Raising a lower bound with T1 and T2 operators, a few at a time: 6 electrons in 6 orbitals of the molecule BH₄NO (SMILES NBO) with its N–B bond stretched to 1.80 Å

The molecule BH₄NO (SMILES NBO), with its N–B bond stretched from 1.40 to 1.80 Å. Bond lengths in Å: N–H5 1.00. We keep 6 electrons in 6 delocalized RHF/cc-pVDZ orbitals, named by their main parts, and freeze the other 18. Filled in the mean field: 1 = σ(N–H5) + σ(N–B), 2 = σ(N–H5) − σ(N–B), 3 = p(N). Empty: 4 = p(B), 5 = σ*(N–B), 6 = σ*(N–H5).

Let a_p and b_p remove an up and a down electron from orbital p, and E_pq = a_p†a_q + b_p†b_q. Then H = Σ h_pq E_pq + ½ Σ (pq|rs) (E_pq E_rs − δ_qr E_ps) is defined by these rounded integrals, with h_pq = h_qp and (pq|rs) = (qp|rs) = (rs|pq). Any others are set to zero. That can drop small repulsion integrals, apart from their mean field, which we add to h. With that and the rounding, this H is only a model of the active space. Energies are in millihartree.
h11 = −3615, h22 = −3086, h33 = −2981, h44 = −1548, h55 = −2163, h66 = −2357, h12 = −42, h15 = −436, h16 = −286, h25 = 358, h26 = −406, h34 = 334, h56 = −51
(11|11) = 686, (11|22) = 554, (11|33) = 556, (11|44) = 290, (11|55) = 466, (11|66) = 599, (22|22) = 559, (22|33) = 507, (22|44) = 325, (22|55) = 477, (22|66) = 518, (33|33) = 594, (33|44) = 292, (33|55) = 428, (33|66) = 500, (44|44) = 459, (44|55) = 399, (44|66) = 257, (55|55) = 506, (55|66) = 405, (66|66) = 633
(12|12) = 121, (13|13) = 79, (15|15) = 75, (16|16) = 84, (23|23) = 29, (24|24) = 11, (25|25) = 85, (26|26) = 102, (34|34) = 37, (35|35) = 23, (36|36) = 19, (45|45) = 32, (56|56) = 53
(11|12) = 50, (11|15) = 107, (11|16) = 65, (11|25) = −89, (11|26) = 60, (11|34) = −79, (11|56) = 47, (22|12) = −23, (22|15) = 65, (22|16) = 33, (22|25) = −57, (22|26) = 79, (22|34) = −52, (22|56) = −15, (33|15) = 99, (33|16) = 72, (33|25) = −78, (33|26) = 104, (33|34) = −89, (44|12) = −56, (44|16) = 29, (44|25) = 63, (44|34) = 33, (44|56) = −55, (55|12) = −69, (55|15) = 50, (55|16) = 45, (55|25) = 10, (55|26) = 46, (55|34) = −15, (55|56) = −43, (66|12) = 89, (66|15) = 59, (66|16) = 18, (66|25) = −100, (66|26) = 42, (66|34) = −76, (66|56) = 57
(12|15) = −22, (12|25) = −27, (12|26) = −31, (12|34) = −17, (12|56) = 59, (13|14) = −17, (13|23) = −16, (13|35) = 28, (13|36) = 21, (13|45) = −21, (14|35) = −10, (15|16) = 41, (15|25) = −48, (15|26) = 53, (15|34) = −33, (16|26) = 62, (16|34) = −17, (16|56) = −15, (23|35) = −11, (23|45) = 15, (24|45) = 16, (25|26) = −30, (25|34) = 41, (25|56) = −29, (26|34) = −31, (26|56) = −34, (34|56) = −14

E₀ is the lowest energy of this finite-basis H for 6 electrons with total spin 0. ⟨H⟩ is linear in the moments γ_pq = ⟨E_pq⟩ and Γ(pq|rs) = ⟨E_pq E_rs⟩ − δ_qr γ_ps, the spin-free one- and two-electron reduced density matrices (RDMs). As H is real, we can take the state to be real, with γ_pq = γ_qp and Γ(pq|rs) = Γ(rs|pq) = Γ(qp|sr). Minimizing ⟨H⟩ over all values of the moments that meet a chosen set of necessary conditions is a semidefinite program, and gives a lower bound (the variational 2-RDM method, or bootstrap).

Our operators are the excitations E_pq, the triplet excitations M_pq = √6 b_p†a_q, the singlet pairs S_pq = b_q a_p + b_p a_q, the triplet pairs T_pq = √6 a_q a_p, the hole pairs S† and T†, and c_p = √2 a_p and c†. The square roots only clear fractions. Averaging a state over all directions of its spin leaves γ and Γ unchanged, so we always do so, for trial states too. Then γ and Γ determine the averages of our operators' products, through ⟨a_p†a_q⟩ = γ_pq/2, ⟨a_p†b_r†b_s a_q⟩ = [2Γ(pq|rs) + Γ(ps|rq)]/6 and ⟨a_p†a_r†a_s a_q⟩ = [Γ(pq|rs) − Γ(ps|rq)]/6, and the same with a and b exchanged.

The N-representability conditions that we impose are:
- Sum rules, two for the number of electrons and one for the total spin: Σ γ_pp = 6, Σ_r Γ(pq|rr) = 5γ_pq and Σ_r Γ(pr|rq) = −γ_pq.
- The square O†O has ⟨O†O⟩ ≥ 0 for every real combination O of the operators in a chosen basis, so that their moment matrix ⟨A†B⟩ is positive semidefinite. It has a block for each type of operator, and the constant 1 counts as type E. Complete blocks give the P (S, T), Q (S†, T†) and G (E, M) conditions.

For a cubic operator O, the three-body terms cancel in the anticommutator {O†, O} = O†O + OO†, which we take as its square. So ⟨{O†, O}⟩ ≥ 0 is one more condition on the same moments (Erdahl). Cubic operators in the basis get blocks of their own, with entries ⟨{A†, B}⟩. The blocks Ec and Ma hold the products E_pq c_r (spin 1/2) and M_pq a_r (spin 3/2), and if complete they give the T2 condition. Sc and Ta hold S_pq c_r (spin 1/2) and T_pq a_r (spin 3/2), and give T1. Not all are independent, as S_pq c_r + S_qr c_p + S_rp c_q = 0. As in the T2′ condition, block Ec can also take linear operators L′ and L″, through ⟨(O + L′)†(O + L′) + (O + L″)(O + L″)†⟩ ≥ 0. We still write this as ⟨{O†, O}⟩, counting L′ and L″ among O's terms and marking them, as in c1′ and c1″.

This H is small enough to diagonalize, so we do that first. To make a trial state, we take the main kets of the exact lowest state, and optimize and round their amplitudes. This trial state, which we don't normalize, gives an upper bound. In its kets, pq creates the singlet pair a_p†b_q† + a_q†b_p†, and pp creates a_p†b_p†.
ψ = 1000|11 22 33⟩ − 64|11 33 55⟩ − 56|11 33 66⟩ + 51|11 22 34⟩ − 40|11 22 44⟩ − 36|11 25 34⟩ − 36|22 33 66⟩ − 35|22 33 55⟩ + 33|12 33 66⟩ − 29|12 33 55⟩ + 22|11 26 34⟩ − 20|15 26 33⟩ − 19|11 22 55⟩ − 19|22 33 56⟩ + 17|11 33 56⟩ + 15|15 22 34⟩ − 11|11 22 66⟩ + 9|33 55 66⟩ − 8|13 22 45⟩ + 7|11 25 44⟩ − 7|11 33 44⟩ + 7|11 34 55⟩ + 7|12 33 56⟩ + 7|16 22 34⟩ + 4|11 25 33⟩ − 4|11 26 44⟩ − 4|15 34 66⟩ + 3|11 23 45⟩ − 3|11 34 56⟩ + 3|11 44 66⟩ − 3|15 22 33⟩ − 3|15 22 44⟩ + 3|25 34 66⟩ − 2|11 26 55⟩ − 2|11 34 66⟩ + 2|11 44 55⟩ + 2|11 55 66⟩ + 2|12 34 55⟩ − 2|12 44 66⟩ − 2|16 34 55⟩ − 2|26 33 55⟩ − 2|26 34 55⟩ + |12 34 66⟩ + |12 44 55⟩ − |13 22 46⟩ − |13 24 55⟩ − |13 26 45⟩ + |15 26 44⟩ + |15 44 66⟩ + |22 34 55⟩ − |22 34 66⟩ + |22 44 55⟩ + |22 44 56⟩ + |22 44 66⟩ − |34 55 66⟩
Its energy is U ≈ −11560.299, and its correlation energy, counted from its first ket, is 45. The orbitals hold 1.99, 1.97, 1.98, 0.02, 0.03 and 0.02 electrons, each rounded separately. By the gap we mean U minus the lower bound, and by a gain or loss a rise or fall of the lower bound. We also use E₀ to judge our progress and decide when to stop.

We start with every linear and quadratic operator in the basis. The bound is then −11562.897.

At each step we look for single operators or small groups that would rule out the current minimizer, and shortlist them, mainly by cheap estimates that use ψ. We try each candidate by solving again, and keep the one that raises the bound most per operator. Those that we show or work through are picked afterwards: the winner, and a sample that favours large gains and violations. Choices are made before rounding, and ties or very near ties are broken arbitrarily. Gains, losses and computed bounds follow from the rounded gaps, so a very small gain or loss shows as zero. Moments, matrix entries, weights and other diagnostics are each rounded from unrounded values, so they can disagree in the last digits, or show as zero when small. Numbers are computed in floating point unless they are called proved. Proved bounds are rounded outwards, and the windows between them come from the printed numbers, as do percentages. By the minimizer we mean the optimal moments, taken near their analytic centre if they aren't unique.

The dual solution is a certificate: it writes ⟨H⟩ as the bound plus nonnegative terms, such as weighted squares. A term's slack is its value in ψ, so the slacks add up to the gap and show where the bound, or ψ, falls short. In a tight certificate, an operator's square can therefore have a large weight only if the operator nearly annihilates ψ. A certificate's split into squares isn't unique, so squares that we quote in different places can come from different splits.

Step 1. The gap is 2.598. We try 27 candidates, and show 6.
Slack in each block or other part of the certificate, leaving out any that rounds to zero: E 1.45, M 0.41, S 0.32, S† 0.30, T 0.07, T† 0.05.
Terms with most slack, taking at most one from each block: the square of E12 − 0.81 E44 − 0.78 E55 + 1.69 + … with weight 151 has 0.42; the square of M33 + 0.88 M55 + 0.82 M44 + 0.73 M22 + … with weight 78 has 0.20.
The off-diagonal moments that lower the minimizer's energy most, relative to ψ, are Γ(11|34) = 0.194 (0.183 in ψ; coefficient −158 in ⟨H⟩, counting every term with this moment), Γ(25|34) = −0.166 (−0.145 in ψ; coefficient 82 in ⟨H⟩), Γ(26|26) = −0.127 (−0.110 in ψ; coefficient 102 in ⟨H⟩) and Γ(15|15) = −0.090 (−0.069 in ψ; coefficient 75 in ⟨H⟩).
Gains from some candidates: M52a6 and M62a6 → 0.059; S16c4, S25c4 and S44c3 → 0.033; S25c4 and S44c3 → 0.024; T12a3, T14a5 and T24a5 → 0.066; T12a6 → 0.071; T34a5 → 0.071.
A larger group can help where its members can't. So when progress is slow, we may also add many of a block's operators at once, and repeatedly drop those that the certificate needs least. Of the groups along the way that are small enough for one step (never over 14) and keep over 15% of the gain that the pruning starts with, we take the one that gains most per operator. Blocks that are hardly violated or lack fewer than four operators are left out. A dash means that the operators added gain too little to be worth pruning, or that pruning left no such group. In blocks Ec, Ma and Sc the pruning starts from only 64 of the missing operators.
block | lowest eigenvalue if complete | missing operators | gain from all | group left by pruning | its gain | per operator
Ec | −0.016 | 228 | 2.427 | E11c1, E11c2, E21c2, E22c1, E22c2, E26c6, E51c6, E52c5, E56c1, E56c2, E62c6, E65c2, E66c2, c2′ | 0.285 | 0.020
Ma | −0.012 | 90 | 1.881 | M21a2, M22a6, M51a6, M52a5, M52a6, M61a5, M61a6, M62a5, M62a6 | 0.454 | 0.050
Sc | −0.016 | 90 | 1.801 | S11c6, S12c5, S15c2, S22c5, S26c5, S33c1, S33c5, S34c5, S35c4, S55c1, S55c2, S56c2, S66c1 | 0.332 | 0.026
Ta | −0.0063 | 20 | 0.462 | T12a3, T14a5, T24a5, T24a6 | 0.246 | 0.062
We keep T12a6, which takes three electrons from σ(N–H5) + σ(N–B), σ(N–H5) − σ(N–B) and σ*(N–H5).

Step 2. The gap is 2.527. We try 29 candidates, and show 4.
Gains from some candidates: M32a6, M45a6, M62a4 and M63a6 → 0.019; S11c4, S13c5, S13c6 and S23c6 → 0.084; T12a5 → 0.012; T13a5, T13a6, T23a6 and T45a6 → 0.203.
We again add many operators at once and prune them. In blocks Ec, Ma and Sc the pruning starts from only 64 of the missing operators.
block | lowest eigenvalue if complete | missing operators | gain from all | group left by pruning | its gain | per operator
Ec | −0.016 | 228 | 2.356 | E11c1, E22c1, E22c2, E34c5, E36c3, E52c5, E52c6, E56c1, E56c2, E61c6, E66c2, c1′, c2′, c6″ | 0.127 | 0.0091
Ma | −0.012 | 90 | 1.810 | M11a2, M21a2, M51a6, M52a5, M52a6, M61a5, M61a6, M62a5, M62a6 | 0.390 | 0.043
Sc | −0.015 | 90 | 1.730 | S11c5, S11c6, S12c6, S15c2, S16c2, S22c5, S22c6, S33c5, S33c6 | 0.450 | 0.050
Ta | −0.0063 | 19 | 0.391 | T12a3, T14a5, T24a5, T24a6 | 0.203 | 0.051
We keep T13a5, T13a6, T23a6 and T45a6.

Step 3. The gap is 2.324. We try 38 candidates, and show 5.
Gains from some candidates: M13a4 → 0.000; M52a6, M61a5 and M62a6 → 0.046; S25c4 and S44c3 → 0.037; T12a5 → 0.015; T23a5 → 0.034.
We again add many operators at once and prune them. In blocks Ec, Ma and Sc the pruning starts from only 64 of the missing operators.
block | lowest eigenvalue if complete | missing operators | gain from all | group left by pruning | its gain | per operator
Ec | −0.014 | 228 | 2.153 | E11c2, E21c2, E22c1, E22c2, E51c6, E52c5, E56c1, E56c2, E62c5, E62c6, E65c2, E66c2, c1′, c2″ | 0.192 | 0.014
Ma | −0.010 | 90 | 1.607 | M11a6, M12a6, M21a2, M21a6, M22a5, M23a4, M32a4, M51a6, M52a5, M55a6, M61a5, M62a6, M65a6 | 0.695 | 0.053
Sc | −0.014 | 90 | 1.533 | S11c5, S12c5, S15c2, S15c6, S22c5, S22c6, S26c5, S33c2, S33c5, S55c1, S55c2, S56c1, S66c1, S66c2 | 0.478 | 0.034
Ta | −0.0031 | 15 | 0.188 | T13a4, T23a5, T34a6, T35a6 | 0.097 | 0.024
We keep M11a6, M12a6, M21a2, M21a6, M22a5, M23a4, M32a4, M51a6, M52a5, M55a6, M61a5, M62a6 and M65a6.

If a square averages to −v at the minimizer, forcing it up to zero should raise the bound by about kv²/2, where k is its stiffness. A new operator often gains more than that, since it allows other squares too. One extra solve gives the stiffness of every square: 1/k = gᵀ(∇²Φ)⁻¹g, where g is the gradient of that average with respect to the independent moments, and Φ = −μ Σ log det is the interior-point solver's barrier, summed over the blocks and scalar inequalities, at the central path's point with μ = gap/200.

Step 4. The gap is 1.629. We try 32 candidates, and show 7.
Slack by part: E 0.69, M 0.18, S 0.20, S† 0.16, T 0.02, T† 0.09, Ma 0.20, Ta 0.09.
The minimizer has Γ(55|66) = 0.0072 (0.0042 in ψ) and Γ(55|55) = 0.0155 (0.0148 in ψ). For A = M52a5, B = M51a6, C = M42a4 and D = M32a4,
⟨{A†, A}⟩ = 3γ55 − Γ(22|55) − 2Γ(25|52) − 3Γ(55|55) = 0.01688
⟨{A†, B}⟩ = Γ(12|65) − Γ(15|62) = −0.02680, ⟨{B†, B}⟩ = 3γ55 − 2Γ(11|55) + Γ(11|66) − Γ(15|51) − Γ(16|61) − 2Γ(55|66) − Γ(56|65) = 0.04498
⟨{A†, C}⟩ = −Γ(44|55) − 2Γ(45|54) = −0.00661, ⟨{B†, C}⟩ = 0, ⟨{C†, C}⟩ = 3γ44 − Γ(22|44) − 2Γ(24|42) − 3Γ(44|44) = 0.0487
⟨{A†, D}⟩ = −Γ(34|55) − 2Γ(35|54) = 0.0021, ⟨{B†, D}⟩ = 0, ⟨{C†, D}⟩ = 3γ34 − 2Γ(22|34) − Γ(23|42) − 3Γ(34|44) = 0.0138, ⟨{D†, D}⟩ = 3γ33 − 2Γ(22|33) + Γ(22|44) − Γ(23|32) − Γ(24|42) − 2Γ(33|44) − Γ(34|43) = 0.075
So O = A + 0.6B + 0.15C − 0.06D has ⟨{O†, O}⟩ = −0.00020, against 0.0022 in ψ.
Adding M42a4 would give the enlarged matrix the lowest eigenvalue −0.00062, whose eigenvector's square has stiffness 77000, which suggests a gain of 0.015. It gains 0.027.
Other candidates:
add | lowest eigenvector of the enlarged matrix | eigenvalue −v | eigenvector's square in ψ | k | kv²/2 | gain
M11a2 | 0.5 M11a2 + 0.4 M62a6 + 0.4 M52a5 − 0.4 M23a4 + … | −0.0015 | 0.0019 | 25000 | 0.028 | 0.047
M21a5 | 0.5 M23a4 − 0.4 M21a5 + 0.4 M22a5 − 0.4 M62a6 + … | −0.0017 | 0.0011 | 22000 | 0.032 | 0.060
M34a6 | 0.7 M62a6 − 0.5 M51a6 − 0.4 M52a5 − 0.016 M34a6 + … | −0.0014 | 0.0013 | 56000 | 0.055 | 0.088
M52a6 | 0.6 M52a6 − 0.4 M65a6 + 0.3 M51a6 + 0.3 M62a6 + … | −0.0025 | 0.0020 | 6600 | 0.021 | 0.025
T13a4 | 0.8 T12a6 + 0.6 T13a4 | −0.0014 | 0.00057 | 15000 | 0.015 | 0.022
T14a6, T23a5, T35a6 | 0.7 T23a5 + 0.4 T35a6 + 0.4 T13a6 − 0.4 T14a6 + … | −0.0026 | 0.0015 | 13000 | 0.044 | 0.058
We keep M34a6, which takes two electrons from p(B) and σ*(N–H5) and puts one into p(N).

Step 5. The gap is 1.541. We try 31 candidates, and show 7.
Terms with most slack: the square of E25 − 0.8 E26 − 0.68 E15 + 0.58 E44 + … with weight 173 has 0.28; the square of M23a4 − 0.98 M52a5 − 0.86 M51a6 + 0.86 M62a6 + … with weight 24 has 0.11; the square of M15 + 0.83 M26 − 0.73 M33 + 0.57 M16 + … with weight 28 has 0.11.
The minimizer has Γ(66|66) = 0.0147 (0.0134 in ψ) and Γ(55|66) = 0.0068 (0.0042 in ψ). For A = M65a6, B = M22a5, C = M12a5 and D = M11a6,
⟨{A†, A}⟩ = 3γ66 − Γ(55|66) − 2Γ(56|65) − 3Γ(66|66) = 0.01162
⟨{A†, B}⟩ = Γ(22|66) + 2Γ(26|62) = 0.01248, ⟨{B†, B}⟩ = 3γ22 − 3Γ(22|22) − Γ(22|55) − 2Γ(25|52) = 0.02539
⟨{A†, C}⟩ = Γ(12|66) + 2Γ(16|62) = 0.00688, ⟨{B†, C}⟩ = 3γ12 − 3Γ(12|22) − 2Γ(12|55) − Γ(15|52) = −0.01246, ⟨{C†, C}⟩ = 3γ11 − 2Γ(11|22) − 2Γ(11|55) − Γ(12|21) − Γ(15|51) + Γ(22|55) − Γ(25|52) = 0.03858
⟨{A†, D}⟩ = −Γ(11|56) − 2Γ(15|61) = −0.00925, ⟨{B†, D}⟩ = 0, ⟨{C†, D}⟩ = Γ(12|65) − Γ(15|62) = −0.02668, ⟨{D†, D}⟩ = 3γ11 − 3Γ(11|11) − Γ(11|66) − 2Γ(16|61) = 0.0254
So O = A − 0.8B − 0.7C − 0.4D has ⟨{O†, O}⟩ = −0.00026, against 0.0013 in ψ.
Adding M12a5 would give eigenvalue −0.0011 and stiffness 26000, so we expect 0.016. It gains 0.032.
Other candidates:
add | eigenvector | −v | in ψ | k | kv²/2 | gain
M11a2 | 0.5 M11a2 + 0.4 M52a5 − 0.4 M23a4 + 0.4 M62a6 + … | −0.0014 | 0.0020 | 28000 | 0.027 | 0.045
M21a5 | 0.4 M62a6 + 0.4 M21a5 − 0.4 M22a5 − 0.4 M23a4 + … | −0.0015 | 0.0011 | 22000 | 0.025 | 0.050
M33a6 | 0.5 M22a5 + 0.5 M23a4 + 0.4 M21a6 − 0.2 M33a6 + … | −0.00083 | 0.0013 | 65000 | 0.022 | 0.053
M52a6 | 0.5 M52a6 − 0.4 M65a6 + 0.4 M51a6 − 0.3 M55a6 + … | −0.0023 | 0.0020 | 6900 | 0.018 | 0.020
T23a5 | 0.7 T23a5 − 0.6 T23a6 − 0.5 T13a5 − 0.1 T13a6 + … | −0.00049 | 0.00041 | 17000 | 0.002 | 0.002
T24a6 | 0.7 T23a6 + 0.6 T13a6 + 0.2 T13a5 − 0.1 T24a6 + … | −0.00038 | 0.00078 | 120000 | 0.009 | 0.018
We keep M33a6, which takes two electrons from p(N) and σ*(N–H5) and puts one into p(N).

Step 6. The gap is 1.488. We try 29 candidates, and show 8.
add | eigenvector | −v | in ψ | k | kv²/2 | gain
M21a5 | 0.5 M21a5 + 0.4 M62a6 − 0.4 M51a6 − 0.3 M22a5 + … | −0.0016 | 0.0013 | 17000 | 0.022 | 0.045
M22a6 | 0.6 M23a4 − 0.5 M65a6 + 0.4 M22a6 + 0.2 M22a5 + … | −0.00066 | 0.00090 | 46000 | 0.010 | 0.019
M51a2 | 0.6 M62a6 − 0.5 M23a4 − 0.4 M51a6 + 0.01 M51a2 + … | −0.00028 | 0.0011 | 140000 | 0.005 | 0.013
M52a6 | 0.5 M52a6 − 0.4 M65a6 + 0.4 M51a6 − 0.3 M55a6 + … | −0.0025 | 0.0021 | 6900 | 0.022 | 0.028
M61a2 | 0.7 M21a6 + 0.4 M23a4 + 0.3 M22a5 − 0.03 M61a2 + … | −0.0014 | 0.0012 | 36000 | 0.035 | 0.056
M63a4 | 0.8 M63a4 − 0.3 M65a6 + 0.3 M62a6 + 0.2 M52a5 + … | −0.0018 | 0.0010 | 5500 | 0.009 | 0.019
T12a4, T24a6 | 0.7 T23a6 + 0.5 T13a6 + 0.3 T13a5 + 0.2 T12a4 + … | −0.00082 | 0.00088 | 53000 | 0.018 | 0.038
T24a6 | 0.8 T23a6 + 0.6 T13a6 + 0.2 T13a5 − 0.1 T24a6 + … | −0.00044 | 0.00080 | 110000 | 0.011 | 0.022
We keep M61a2, which takes two electrons from σ(N–H5) + σ(N–B) and σ(N–H5) − σ(N–B) and puts one into σ*(N–H5).

Step 7. The gap is 1.432. We try 30 candidates, and show 7.
The minimizer has Γ(55|66) = 0.0072 (0.0042 in ψ) and Γ(22|56) = 0.0045 (0.0034 in ψ; coefficient −30 in ⟨H⟩). For A = M62a6, B = M52a6, C = M51a6 and D = M34a6,
⟨{A†, A}⟩ = 3γ66 − Γ(22|66) − 2Γ(26|62) − 3Γ(66|66) = 0.00493
⟨{A†, B}⟩ = 3γ56 − 2Γ(22|56) − Γ(25|62) − 3Γ(56|66) = −0.01295, ⟨{B†, B}⟩ = 3γ55 − 2Γ(22|55) + Γ(22|66) − Γ(25|52) − Γ(26|62) − 2Γ(55|66) − Γ(56|65) = 0.0402
⟨{A†, C}⟩ = −2Γ(12|65) − Γ(15|62) = 0.00883, ⟨{B†, C}⟩ = −2Γ(12|55) + Γ(12|66) − Γ(15|52) − Γ(16|62) = −0.03781, ⟨{C†, C}⟩ = 3γ55 − 2Γ(11|55) + Γ(11|66) − Γ(15|51) − Γ(16|61) − 2Γ(55|66) − Γ(56|65) = 0.0445
⟨{A†, D}⟩ = −2Γ(24|36) − Γ(26|34) = −0.010, ⟨{B†, D}⟩ = −2Γ(24|35) − Γ(25|34) = 0.010, ⟨{C†, D}⟩ = −2Γ(14|35) − Γ(15|34) = −0.094, ⟨{D†, D}⟩ = 3γ33 − 2Γ(33|44) − 2Γ(33|66) − Γ(34|43) − Γ(36|63) + Γ(44|66) − Γ(46|64) = 5.84
So O = A + 0.7B + 0.4C + 0.01D has ⟨{O†, O}⟩ = −0.00072, against 0.0039 in ψ.
Adding M52a6 would give eigenvalue −0.0028 and stiffness 7600, so we expect 0.030. It gains 0.047.
Other candidates:
add | eigenvector | −v | in ψ | k | kv²/2 | gain
M11a2 | 0.6 M11a2 + 0.4 M52a5 − 0.4 M23a4 + 0.4 M62a6 + … | −0.0014 | 0.0020 | 27000 | 0.026 | 0.041
M21a5 | 0.5 M21a6 + 0.4 M21a5 + 0.4 M62a6 − 0.3 M51a6 + … | −0.0017 | 0.0014 | 18000 | 0.026 | 0.042
M22a6 | 0.5 M65a6 − 0.5 M23a4 − 0.4 M22a6 − 0.3 M22a5 + … | −0.00040 | 0.00084 | 42000 | 0.003 | 0.007
M42a3 | 0.8 M23a4 + 0.4 M21a6 + 0.2 M12a6 + 0.007 M42a3 + … | −0.00023 | 0.0014 | 140000 | 0.004 | 0.010
M61a6 | 0.5 M61a6 + 0.4 M21a6 + 0.4 M51a6 + 0.3 M61a5 + … | −0.00084 | 0.0013 | 34000 | 0.012 | 0.017
T35a6 | 0.7 T23a6 + 0.6 T13a6 + 0.2 T13a5 + 0.1 T35a6 + … | −0.00053 | 0.00086 | 99000 | 0.014 | 0.027
We keep M52a6, which takes two electrons from σ(N–H5) − σ(N–B) and σ*(N–H5) and puts one into σ*(N–B). Since M52a6 takes an electron from the nearly empty σ*(N–H5), and its adjoint takes an electron from the nearly empty σ*(N–B), both nearly annihilate ψ, and its square averages to only 0.045 there. The new certificate has M52a6 in the square of M23a4 + 0.66 M51a6 + 0.66 M52a6 + 0.62 M21a6 + …, with weight 17, and its cross terms with M52a6 supply −30 of the coefficient −138 of Γ(12|55) in ⟨H⟩.

Step 8. The gap is 1.385. We try 43 candidates, and show 7.
The minimizer has Γ(22|55) = 0.0235 (0.0221 in ψ) and Γ(22|56) = 0.0041 (0.0034 in ψ; coefficient −30 in ⟨H⟩). For A = M52a6, B = M62a6, C = M52a5 and D = M25a6,
⟨{A†, A}⟩ = 3γ55 − 2Γ(22|55) + Γ(22|66) − Γ(25|52) − Γ(26|62) − 2Γ(55|66) − Γ(56|65) = 0.0420
⟨{A†, B}⟩ = 3γ56 − 2Γ(22|56) − Γ(25|62) − 3Γ(56|66) = −0.01269, ⟨{B†, B}⟩ = 3γ66 − Γ(22|66) − 2Γ(26|62) − 3Γ(66|66) = 0.0050
⟨{A†, C}⟩ = Γ(22|56) − Γ(25|62) − 3Γ(55|56) = 0.02305, ⟨{B†, C}⟩ = −Γ(55|66) − 2Γ(56|65) = −0.0052, ⟨{C†, C}⟩ = 3γ55 − Γ(22|55) − 2Γ(25|52) − 3Γ(55|55) = 0.0173
⟨{A†, D}⟩ = −3Γ(25|25) = 0.362, ⟨{B†, D}⟩ = −3Γ(25|26) = −0.093, ⟨{C†, D}⟩ = 3Γ(25|26) = 0.093, ⟨{D†, D}⟩ = 3γ22 − 2Γ(22|55) − 2Γ(22|66) − Γ(25|52) − Γ(26|62) + Γ(55|66) − Γ(56|65) = 5.84
So O = A + 0.9B − 0.8C − 0.03D has ⟨{O†, O}⟩ = −0.0021, against 0.0031 in ψ.
Adding M25a6 would give eigenvalue −0.0015 and stiffness 21000, so we expect 0.024. It gains 0.036.
Other candidates:
add | eigenvector | −v | in ψ | k | kv²/2 | gain
M31a4 | 0.8 M21a6 + 0.4 M22a5 + 0.3 M23a4 + 0.1 M31a4 + … | −0.00053 | 0.0013 | 58000 | 0.008 | 0.020
M51a5 | 0.4 M11a6 + 0.4 M12a6 + 0.4 M21a2 + 0.3 M51a5 + … | −0.00053 | 0.00063 | 52000 | 0.007 | 0.015
M63a4 | 0.9 M63a4 − 0.3 M65a6 + 0.2 M51a6 + 0.2 M52a6 + … | −0.0019 | 0.0010 | 5100 | 0.009 | 0.026
S16c5, S56c2 | 0.9 S16c5 + 0.4 S56c2 | −0.0010 | 0.00052 | 15000 | 0.008 | 0.014
T14a6, T23a5, T35a6 | 0.6 T13a6 + 0.4 T35a6 + 0.4 T23a6 + 0.4 T23a5 + … | −0.0015 | 0.0013 | 19000 | 0.021 | 0.042
T35a6 | 0.7 T23a6 + 0.6 T13a6 + 0.2 T13a5 + 0.1 T35a6 + … | −0.00054 | 0.00082 | 98000 | 0.014 | 0.027
We keep M25a6, which takes two electrons from σ*(N–B) and σ*(N–H5) and puts one into σ(N–H5) − σ(N–B). To see why M52a6 and M25a6 go together, note that (M52a6)†|11 33 55⟩ = −(M25a6)†|11 22 33⟩. These kets have amplitudes −64 and 1000 in ψ, so they cancel in the adjoint of M52a6 − 0.064 M25a6. Its square averages to 0.021 in ψ, against 0.045 for M52a6 alone.

Step 9. The gap is 1.349. We try 45 candidates, and show 7.
Gains from some candidates: M12a5 → 0.022; M43a6 → 0.022; M63a4 → 0.027; S16c5 and S56c2 → 0.024; S22c4 and S33c4 → 0.010; T24a6 → 0.018; T35a6 → 0.024.
We again add many operators at once and prune them. In blocks Ec, Ma and Sc the pruning starts from only 64 of the missing operators.
block | lowest eigenvalue if complete | missing operators | gain from all | group left by pruning | its gain | per operator
Ec | −0.0061 | 228 | 1.178 | – | – | –
Ma | −0.0052 | 72 | 0.632 | M11a2, M12a5, M61a6, M62a5, M63a4 | 0.172 | 0.034
Sc | −0.0087 | 90 | 0.570 | – | – | –
Ta | −0.0017 | 15 | 0.062 | – | – | –
We keep M11a2, M12a5, M61a6, M62a5 and M63a4.

At step 5 we also tried adding many operators at once and pruning them, but got no better small group. With 28 operators added, the bound is −11561.476 and the gap is 1.177. We stop here to keep the program small.

To judge what completing one block would gain, we can add up kv²/2 over the negative eigenvectors that it would have at the last minimizer:
block | lowest eigenvalue | Σ kv²/2 | gain
Ec | −0.0048 | 2.0 | 1.006
Ma | −0.0041 | 0.41 | 0.460
Sc | −0.0055 | 0.29 | 0.446
Ta | −0.0017 | 0.045 | 0.065
Completing every cubic block would leave a gap of 0.171.

To see which of the first 8 choices still matter, we take each out of the final basis in turn:
operators | gain when added | loss if removed now
T12a6 | 0.071 | 0.000
T13a5, T13a6, T23a6, T45a6 | 0.203 | 0.194
M11a6, M12a6, M21a2, M21a6, M22a5, M23a4, M32a4, M51a6, M52a5, M55a6, M61a5, M62a6, M65a6 | 0.695 | 1.003
M34a6 | 0.088 | 0.048
M33a6 | 0.053 | 0.077
M61a2 | 0.056 | 0.069
M52a6 | 0.047 | 0.080
M25a6 | 0.036 | 0.019

The sum-of-squares certificate for the conditions that we chose, rounded to rational numbers and verified in exact arithmetic, proves E₀ ≥ −11561.477. These are some of its main squares:
weight | operator | slack
211 | E25 − 0.54 E26 − 0.47 E15 + 0.45 E44 + … | 0.23
59 | M62a6 − 0.45 M51a6 − 0.33 M52a5 + 0.31 M21a6 + … | 0.05
44 | M21a6 + 0.92 M22a5 − 0.41 M11a6 + 0.29 M61a6 + … | 0.08
43 | T23a6 + 0.85 T13a6 + 0.36 T13a5 − 0.03 T45a6 | 0.07
30 | M23a4 + 0.8 M11a6 − 0.64 M65a6 + 0.63 M12a6 + … | 0.08
17 | M52a6 + 0.82 M51a6 + 0.75 M63a4 + 0.67 M62a5 + … | 0.03
Since M51a6 takes an electron from the nearly empty σ*(N–H5), and its adjoint puts an electron into the nearly full σ(N–H5) + σ(N–B), both nearly annihilate ψ, and its square averages to only 0.044 there.

With the trial state, we have proved −11561.477 ≤ E₀ ≤ −11560.299, a window of 1.178, or 2.6% of ψ's correlation energy. Our earlier diagonalization gave E₀ ≈ −11560.370, so the lower bound is off by 1.107 and the upper by 0.071.